The Neumann gap of a polyomino of 15 squares

· · · A · · ·
· · B C D · ·
E · F G H I J
K L M · N · ·
· · O · · · ·

With ∂ψ/∂n = 0 on the boundary of these 15 unit squares, the continuum −∇² has λ₁ = 0. Bound λ₂. Does the Payne–Weinberger bound for convex regions survive?

Bounds are rounded outwards (lower ones down, upper ones up). Widths and ratios come from the printed bounds.

Let m be the mean of ψ on a square. Over adjacent pairs, Σ(m − m′)² ≤ ∫|∇ψ|², and the variance within the squares is at most ∫|∇ψ|²/π². Adding the variances between and within them gives 1/λ₂ ≤ 1/a + 1/π², where a is the gap of the squares' graph Laplacian.

Dropping CG and DH leaves a tree. Join every pair of squares by its path. By Cauchy–Schwarz, 15/a is at most the largest total length of the paths through one link.

link | smaller side | sizes | each side's summed distances to it | total length
FG | GHIJN | 5, 10 | 8, 21 | 5×10 + 10×8 + 5×21 = 235
FM | EKLMO | 5, 10 | 7, 22 | 5×10 + 10×7 + 5×22 = 230
GH | HIJN | 4, 11 | 4, 31 | 4×11 + 11×4 + 4×31 = 212
BF | ABCD | 4, 11 | 5, 25 | 4×11 + 11×5 + 4×25 = 199
LM | EKL | 3, 12 | 3, 33 | 3×12 + 12×3 + 3×33 = 171
BC | ACD | 3, 12 | 2, 36 | 3×12 + 12×2 + 3×36 = 168
KL | EK | 2, 13 | 1, 45 | 2×13 + 13×1 + 2×45 = 129
HI | IJ | 2, 13 | 1, 43 | 2×13 + 13×1 + 2×43 = 125
EK | E | 1, 14 | 0, 58 | 14 + 58 = 72
IJ | J | 1, 14 | 0, 56 | 14 + 56 = 70
AC | A | 1, 14 | 0, 49 | 14 + 49 = 63
CD | D | 1, 14 | 0, 49 | 14 + 49 = 63
HN | N | 1, 14 | 0, 45 | 14 + 45 = 59
MO | O | 1, 14 | 0, 38 | 14 + 38 = 52

So a ≥ 3/47 and λ₂ ≥ 0.0634. The full Laplacian has the diagonal (1, 2, 4, 2, 1, 3, 3, 4, 2, 1, 2, 2, 3, 1, 1). With 0.113 taken off it, the pivots are 0.887, 1.89, 2.23, 1.44, 0.887, 2.19, 1.51, 1.86, 1.35, 0.147, 0.760, 0.571, −0.290, 3.66, 0.0048. Only M's is negative, so a > 0.113 and λ₂ ≥ 0.111. From above, try a bilinear ψ with these corner values:

  ·   ·   ·  −7  −6   ·   ·   ·
  ·   ·  −3  −5  −7  −8   ·   ·
 21  21  −1  −3  −7 −10 −14 −15
 20  18   8   2  −8 −11 −14 −15
 19  16  11  10 −11 −10   ·   ·
  ·   ·  11  12   ·   ·   ·   ·

Summed from A to O, ∫|∇ψ|² = (12 + 48 + 64 + 34 + 34 + 406 + 354 + 60 + 76 + 6 + 52 + 364 + 280 + 28 + 10)/6 = 914/3, ∫ψ² = (1410 + 348 + 1120 + 2320 + 14416 + 280 + 744 + 2946 + 5440 + 7572 + 12016 + 6496 + 2296 + 3610 + 4360)/36 = 32687/18 and ∫ψ = −3/4. Without its mean, ψ gives λ₂ ≤ 0.168. On triangles of diameter h, Crouzeix–Raviart elements with Liu's correction, and conforming linear ones, give these lower and upper bounds:

h | edges | lower | upper | width/upper | time
1 | 104 | 0.128 | 0.172 | 26% | 9 ms
1/2 | 388 | 0.139 | 0.157 | 11% | 20 ms
1/4 | 1496 | 0.1441 | 0.1511 | 4.6% | 40 ms
1/8 | 5872 | 0.1461 | 0.1490 | 1.9% | 0.2 s (also bounding λ₃ to λ₆)

The farthest corners are 7 apart across and 2 in height. For a convex region, Payne and Weinberger would give λ₂ ≥ π²/53 = 0.186. Here that is false: it is 1.25 times the upper bound 0.1490, and the bilinear trial state already refutes it.